Raising a lower bound with cutting planes, one fixed square at a time: 6 electrons in 5 orbitals of the anion [CH-]=CN with its C1–C2 bond stretched to 3.35 Å

The anion C₂H₄N⁻ (SMILES [CH-]=CN, with its heavy atoms numbered from the left), with its C1–C2 bond stretched from 1.32 to 3.35 Å. Bond lengths in Å: N–H7 1.02. We keep 6 electrons in 5 atom-centred combinations of RHF/cc-pVDZ orbitals, and freeze the other 18. They are 1 = sp(N→H7), 2 = s(H7), 3 = sp(N), 4 = p(C1), 5 = p(C2).

Let a_p and b_p remove an up and a down electron from orbital p, and E_pq = a_p†a_q + b_p†b_q. Then H = Σ h_pq E_pq + ½ Σ (pq|rs) (E_pq E_rs − δ_qr E_ps) is defined by these rounded integrals, with h_pq = h_qp and (pq|rs) = (qp|rs) = (rs|pq). Any others are set to zero. That can drop small repulsion integrals, apart from their mean field, which we add to h. With that and the rounding, this H is only a model of the active space. Energies are in millihartree.
h11 = −2566, h22 = −1780, h33 = −2348, h44 = −907, h55 = −1208, h12 = −429, h13 = −161, h14 = −2, h15 = −22, h23 = −61, h24 = 2, h25 = −16, h34 = −1, h35 = −80, h45 = 1
(11|11) = 936, (11|22) = 526, (11|33) = 657, (11|44) = 118, (11|55) = 305, (22|22) = 785, (22|33) = 378, (22|44) = 122, (22|55) = 236, (33|33) = 746, (33|44) = 112, (33|55) = 298, (44|44) = 497, (44|55) = 153, (55|55) = 602
(12|12) = 19, (13|13) = 59, (15|15) = 2, (23|23) = 9, (35|35) = 3
(11|12) = 4, (11|13) = 37, (11|15) = 8, (11|34) = 2, (11|35) = −10, (11|45) = −4, (22|12) = 37, (22|13) = 22, (22|15) = 5, (22|23) = −33, (22|25) = −3, (22|35) = −2, (22|45) = −2, (33|12) = −19, (33|13) = 29, (33|15) = −3, (33|23) = 24, (33|25) = 2, (33|34) = 2, (33|35) = −7, (33|45) = −3, (44|23) = −2, (44|35) = −2, (44|45) = −3, (55|13) = −11, (55|15) = −2, (55|23) = 3, (55|34) = 2, (55|35) = −13, (55|45) = −10
(12|13) = 5, (12|23) = −4, (13|15) = −2, (13|23) = −4, (13|35) = −3

E₀ is the lowest energy of this finite-basis H for 6 electrons with total spin 0. ⟨H⟩ is linear in the moments γ_pq = ⟨E_pq⟩ and Γ(pq|rs) = ⟨E_pq E_rs⟩ − δ_qr γ_ps, the spin-free one- and two-electron reduced density matrices (RDMs). As H is real, we can take the state to be real, with γ_pq = γ_qp and Γ(pq|rs) = Γ(rs|pq) = Γ(qp|sr). Minimizing ⟨H⟩ over all values of the moments that meet a chosen set of necessary conditions is a semidefinite program, and gives a lower bound (the variational 2-RDM method, or bootstrap).

Our operators are the excitations E_pq, the triplet excitations M_pq = √6 b_p†a_q, the singlet pairs S_pq = b_q a_p + b_p a_q, the triplet pairs T_pq = √6 a_q a_p, the hole pairs S† and T†, and c_p = √2 a_p and c†. The square roots only clear fractions. Averaging a state over all directions of its spin leaves γ and Γ unchanged, so we always do so, for trial states too. Then γ and Γ determine the averages of our operators' products. Normal ordering gives
⟨S_pq†S_rs⟩ = Γ(pr|qs) + Γ(ps|qr)

The N-representability conditions that we impose are:
- Sum rules, two for the number of electrons and one for the total spin: Σ γ_pp = 6, Σ_r Γ(pq|rr) = 5γ_pq and Σ_r Γ(pr|rq) = −γ_pq.
- Box bounds: 0 ≤ γ_pp ≤ 2, 0 ≤ Γ(pp|qq) ≤ 4, and any other γ is within ±1 and Γ within ±2.
- ⟨A†A⟩ ≥ 0 for each single operator A above.
- The square O†O has ⟨O†O⟩ ≥ 0 for every real combination O of the operators in a chosen basis, so that their moment matrix ⟨A†B⟩ is positive semidefinite. It has a block for each type of operator, and the constant 1 counts as type E. Complete blocks give the P (S, T), Q (S†, T†) and G (E, M) conditions.

This H is small enough to diagonalize, so we do that first. To make a trial state, we take the main kets of the exact lowest state, and optimize and round their amplitudes. This trial state, which we don't normalize, gives an upper bound. In its kets, pq creates the singlet pair a_p†b_q† + a_q†b_p†, and pp creates a_p†b_p†.
ψ = 500|11 33 44⟩ + 470|12 33 44⟩ + 300|22 33 44⟩ + 171|11 35 44⟩ + 142|12 35 44⟩ + 97|11 33 45⟩ + 97|12 33 45⟩ + 76|22 35 44⟩ + 66|22 33 45⟩ + 29|11 44 55⟩ − 24|11 34 55⟩ − 21|12 34 55⟩ + 20|12 44 55⟩ − 16|11 22 44⟩ − 13|13 22 44⟩ − 13|15 33 44⟩ − 12|22 34 55⟩ + 10|22 44 55⟩ − 10|25 33 44⟩ + 6|13 25 44⟩ − 4|11 22 45⟩ + 4|11 33 55⟩ + 4|12 33 55⟩ − 4|15 22 44⟩ − 3|11 23 45⟩
Its energy is U ≈ −6965.323, and its correlation energy, counted from the determinant of its most occupied natural orbitals, is 21. The orbitals hold 1.22, 0.78, 1.84, 1.93 and 0.22 electrons, each rounded separately. By the gap we mean U minus the lower bound, and by a gain or loss a rise or fall of the lower bound. We also solve with complete blocks beforehand, and use that bound and E₀ to judge our progress and decide when to stop.

We start with these operators in the basis:
Complete blocks: E, M, S†, T†
The bound is then −6966.378.

Instead of enlarging the basis, we now add cutting planes: single conditions ⟨O†O⟩ ≥ 0, in which O has up to 4 terms with fixed coefficients. The most violated cut on a few operators is the lowest eigenvector of their moment matrix at the minimizer. We also try 1 − θ times that matrix plus θ times the trial state's, which favours an O that nearly annihilates ψ. The eigenvectors are scaled and rounded to integers.

If the square averages to −v at the minimizer and to s in ψ, then moving the minimizer a fraction v/(v + s) of the way to ψ satisfies the cut. So its gain has the ceiling gap × v/(v + s). At each step we search all the operators, in the basis or not, for small sets that give a violated cut, and shortlist up to ten by cheap estimates that use ψ. We make their cuts for θ = 0, 0.5, 0.8 and 0.95, and discard any that the minimizer satisfies. We try the rest by solving again, and keep the best. Those that we show or work through are picked afterwards: the winner, and a random sample that favours cuts from the same set. Choices are made before rounding, and ties or very near ties are broken arbitrarily. Gains, losses and computed bounds follow from the rounded gaps, so a very small gain or loss shows as zero. Moments, matrix entries, weights and other diagnostics are each rounded from unrounded values, so they can disagree in the last digits, or show as zero when small. Numbers are computed in floating point unless they are called proved. Proved bounds are rounded outwards, and the windows between them come from the printed numbers, as do percentages. By the minimizer we mean the optimal moments, taken near their analytic centre if they aren't unique.

The dual solution is a certificate: it writes ⟨H⟩ as the bound plus nonnegative terms, such as weighted squares. A term's slack is its value in ψ, so the slacks add up to the gap and show where the bound, or ψ, falls short. In a tight certificate, an operator's square can therefore have a large weight only if the operator nearly annihilates ψ. A certificate's split into squares isn't unique, so squares that we quote in different places can come from different splits.

Step 1. The gap is 1.055. We try 10 cuts, and show 5.
Terms with most slack, taking at most one from each block: the square of E22 + 0.98 E11 − 0.44 E55 − 2.01 + … with weight 189 has 0.44; the square of M33 + 0.92 M35 − 0.51 M11 + 0.47 M25 + … with weight 17 has 0.17; the square of S33† + 0.35 S35† + 0.21 S11† + 0.16 S12† + … with weight 122 has 0.11.
The minimizer has Γ(55|55) = 0.0083 (0.0100 in ψ) and Γ(35|35) = 0.064 (0.073 in ψ; coefficient 3 in ⟨H⟩, counting every term with this moment). For A = S55, B = S35 and C = S33,
⟨A†A⟩ = 2Γ(55|55) = 0.0166
⟨A†B⟩ = 2Γ(35|55) = 0.0739, ⟨B†B⟩ = Γ(33|55) + Γ(35|53) = 0.375
⟨A†C⟩ = 2Γ(35|35) = 0.1275, ⟨B†C⟩ = 2Γ(33|35) = 0.994, ⟨C†C⟩ = 2Γ(33|33) = 3.37
In ψ, these entries are 0.01996; 0.07385, 0.3634; 0.1451, 0.984, 3.39.
θ | O | ⟨O†O⟩ | in ψ | ceiling | gain
0 | 11A − 5B + C | −0.51 | 0.12 | 0.85 | 0.065
0.8 | 12A − 5B + C | −0.61 | 0.13 | 0.87 | 0.076
0.95 | 26A − 11B + 2C | −2.7 | 0.58 | 0.87 | 0.067
0.5 | 8 S22 + 8 S55 − 5 S12 − S35 | −1.1 | 0.69 | 0.65 | 0.021
0 | 5 S22 + 4 S55 − 3 S12 | −0.27 | 0.35 | 0.46 | 0.012
We keep the square of 12 S55 − 5 S35 + S33. To see why S35 and S33 go together, note that S35|12 35 44⟩ = S33|12 33 44⟩ and S35|13 25 44⟩ = −0.5 S33|12 33 44⟩. In ψ, |12 35 44⟩, |13 25 44⟩ and |12 33 44⟩ have amplitudes 142, 6 and 470, so they cancel in S35 − 0.3 S33. Its square averages to 0.078 in ψ, against 0.36 for S35 alone.

Step 2. The gap is 0.979. We try 9 cuts, and show 6.
The minimizer has Γ(25|25) = −0.007 (−0.001 in ψ; coefficient 0 in ⟨H⟩). For A = S22, B = S55, C = S12 and D = S45,
⟨A†A⟩ = 2Γ(22|22) = 0.4432
⟨A†B⟩ = 2Γ(25|25) = −0.01334, ⟨B†B⟩ = 2Γ(55|55) = 0.018
⟨A†C⟩ = 2Γ(12|22) = 0.7018, ⟨B†C⟩ = 2Γ(15|25) = 0.0011, ⟨C†C⟩ = Γ(11|22) + Γ(12|21) = 1.121
⟨A†D⟩ = 2Γ(24|25) = 0.0033, ⟨B†D⟩ = 2Γ(45|55) = 0.0514, ⟨C†D⟩ = Γ(14|25) + Γ(15|24) = −0.001, ⟨D†D⟩ = Γ(44|55) + Γ(45|54) = 0.297
In ψ, these entries are 0.44497; −0.00185, 0.020; 0.70211, 0.0013, 1.1189; 0.0005, 0.048, −0.0003, 0.285.
θ | O | ⟨O†O⟩ | in ψ | ceiling | gain
0 | 5A + 5B − 3C − D | −0.39 | 0.30 | 0.55 | 0.023
0.5 | 8A + 6B − 5C − D | −0.84 | 0.44 | 0.64 | 0.029
0.8 | 11A − 7C + 6B − D | −1.1 | 0.60 | 0.63 | 0.029
0.95 | 13A − 8C + 5B − D | −1.0 | 0.71 | 0.57 | 0.023
0 | 12 S12 − 11 S11 − 9 S55 | −0.39 | 2.1 | 0.153 | 0.001
0.8 | 8 S22 − 5 S12 + 2 S55 | −0.13 | 0.28 | 0.31 | 0.005
We keep the square of 8 S22 + 6 S55 − 5 S12 − S45. The operator S12 − 1.3 S22 takes an electron from the antibonding combination of sp(N→H7) and s(H7), φ1 − 1.3φ2 (where φ_p is orbital p), which holds only 0.019 electrons. So its square averages to only 0.045 in ψ, against 1.1 for S12 alone.

Step 3. The gap is 0.950. We try 3 cuts.
Slack in each block or other part of the certificate, leaving out any that rounds to zero: E 0.56, M 0.19, cuts 0.06, S† 0.10, T† 0.04.
The minimizer has Γ(15|25) = 0.0036 (0.0006 in ψ; coefficient 0 in ⟨H⟩) and Γ(15|15) = −0.0019 (−0.0003 in ψ; coefficient 2 in ⟨H⟩). For A = S12, B = S55, C = S11 and D = S45,
⟨A†A⟩ = Γ(11|22) + Γ(12|21) = 1.12097
⟨A†B⟩ = 2Γ(15|25) = 0.00723, ⟨B†B⟩ = 2Γ(55|55) = 0.0187
⟨A†C⟩ = 2Γ(11|12) = 1.21053, ⟨B†C⟩ = 2Γ(15|15) = −0.0037, ⟨C†C⟩ = 2Γ(11|11) = 1.3159
⟨A†D⟩ = Γ(14|25) + Γ(15|24) = −0.0043, ⟨B†D⟩ = 2Γ(45|55) = 0.0522, ⟨C†D⟩ = 2Γ(14|15) = 0.0033, ⟨D†D⟩ = Γ(44|55) + Γ(45|54) = 0.297
In ψ, these entries are 1.1189; 0.0013, 0.0200; 1.21109, −0.0006, 1.3177; −0.0003, 0.048, 0.000, 0.28.
θ | O | ⟨O†O⟩ | in ψ | ceiling | gain
0 | 11A − 11B − 10C + 2D | −0.82 | 1.7 | 0.31 | 0.005
0.5 | 12A − 11C − 9B + 2D | −0.76 | 1.4 | 0.33 | 0.006
0.8 | 11A − 10C − 5B + D | −0.17 | 0.81 | 0.165 | 0.002
We keep the square of 12 S12 − 11 S11 − 9 S55 + 2 S45. The operator S11 − 1.3 S12 takes an electron from the antibonding combination of sp(N→H7) and s(H7), φ1 − 1.3φ2, which holds only 0.019 electrons. So its square averages to only 0.060 in ψ, against 1.3 for S11 alone.

Step 4. The gap is 0.944. We try 3 cuts.
The minimizer has Γ(15|25) = 0.004 (0.001 in ψ; coefficient 0 in ⟨H⟩) and Γ(12|12) = 0.3773 (0.3791 in ψ; coefficient 19 in ⟨H⟩). For A = S12, B = S22, C = S11 and D = S55,
⟨A†A⟩ = Γ(11|22) + Γ(12|21) = 1.12083
⟨A†B⟩ = 2Γ(12|22) = 0.70191, ⟨B†B⟩ = 2Γ(22|22) = 0.44349
⟨A†C⟩ = 2Γ(11|12) = 1.210405, ⟨B†C⟩ = 2Γ(12|12) = 0.754666, ⟨C†C⟩ = 2Γ(11|11) = 1.31604
⟨A†D⟩ = 2Γ(15|25) = 0.00864, ⟨B†D⟩ = 2Γ(25|25) = 0.0002, ⟨C†D⟩ = 2Γ(15|15) = 0.00141, ⟨D†D⟩ = 2Γ(55|55) = 0.01877
In ψ, these entries are 1.11892; 0.70211, 0.4450; 1.21109, 0.75818, 1.3177; 0.0013, −0.0019, −0.0006, 0.0200.
θ | O | ⟨O†O⟩ | in ψ | ceiling | gain
0 | 18A − 13B − 9C − 7D | −0.42 | 1.1 | 0.261 | 0.007
0.5 | 18A − 13B − 9C − 5D | −0.31 | 0.87 | 0.248 | 0.006
0.8 | 14A − 10B − 7C − 3D | −0.089 | 0.49 | 0.145 | 0.002
We keep the square of 18 S12 − 13 S22 − 9 S11 − 7 S55. The operator S22 − 0.8 S12 takes an electron from the antibonding combination of s(H7) and sp(N→H7), φ2 − 0.8φ1, which holds only 0.019 electrons. So its square averages to only 0.038 in ψ, against 0.44 for S22 alone.

With 4 cuts, the bound is −6966.260 and the gap is 0.937. We stop here, because our limited search finds no candidate that gains much, though a wider one might. These are the cuts' weights in the final certificate, and what each is now worth:
step | gain when added | weight now | loss if removed now
1 | 0.076 | 0.25 | 0.077
2 | 0.029 | 0.013 | 0.000
3 | 0.006 | 0 | 0.000
4 | 0.007 | 0.027 | 0.007
Putting the cuts' terms into the basis instead (7 more operators), so that the solver can choose the coefficients, leaves a gap of 0.831.

For comparison, we can always take the most violated cut that we find, with θ = 0. To offset the factors √6, we divide the violations in blocks M, T and T† by 3 before comparing them. That gives these cuts and gaps: 6 S55 + 5 S22 − 3 S12 − S35 → 1.037; 11 S22 + 10 S55 − 7 S12 − 2 S45 → 1.020; 22 S55 − 5 S45 − 3 S35 + S44 → 0.936; 11 S12 − 7 S22 − 6 S11 − 5 S55 → 0.930. After as many cuts, the search above had 0.937.

Completing every block, which gives all of P, Q and G, would leave a gap of 0.701. Adding the T1 and T2 conditions as well, ⟨O†O + OO†⟩ ≥ 0 for every cubic O, would leave 0.091.

The sum-of-squares certificate for the conditions that we chose, rounded to rational numbers and verified in exact arithmetic, proves E₀ ≥ −6966.260.

With the trial state, we have proved −6966.260 ≤ E₀ ≤ −6965.322, a window of 0.938, or 4.5% of ψ's correlation energy. Our earlier diagonalization gave E₀ ≈ −6965.412, so the lower bound is off by 0.848 and the upper by 0.090.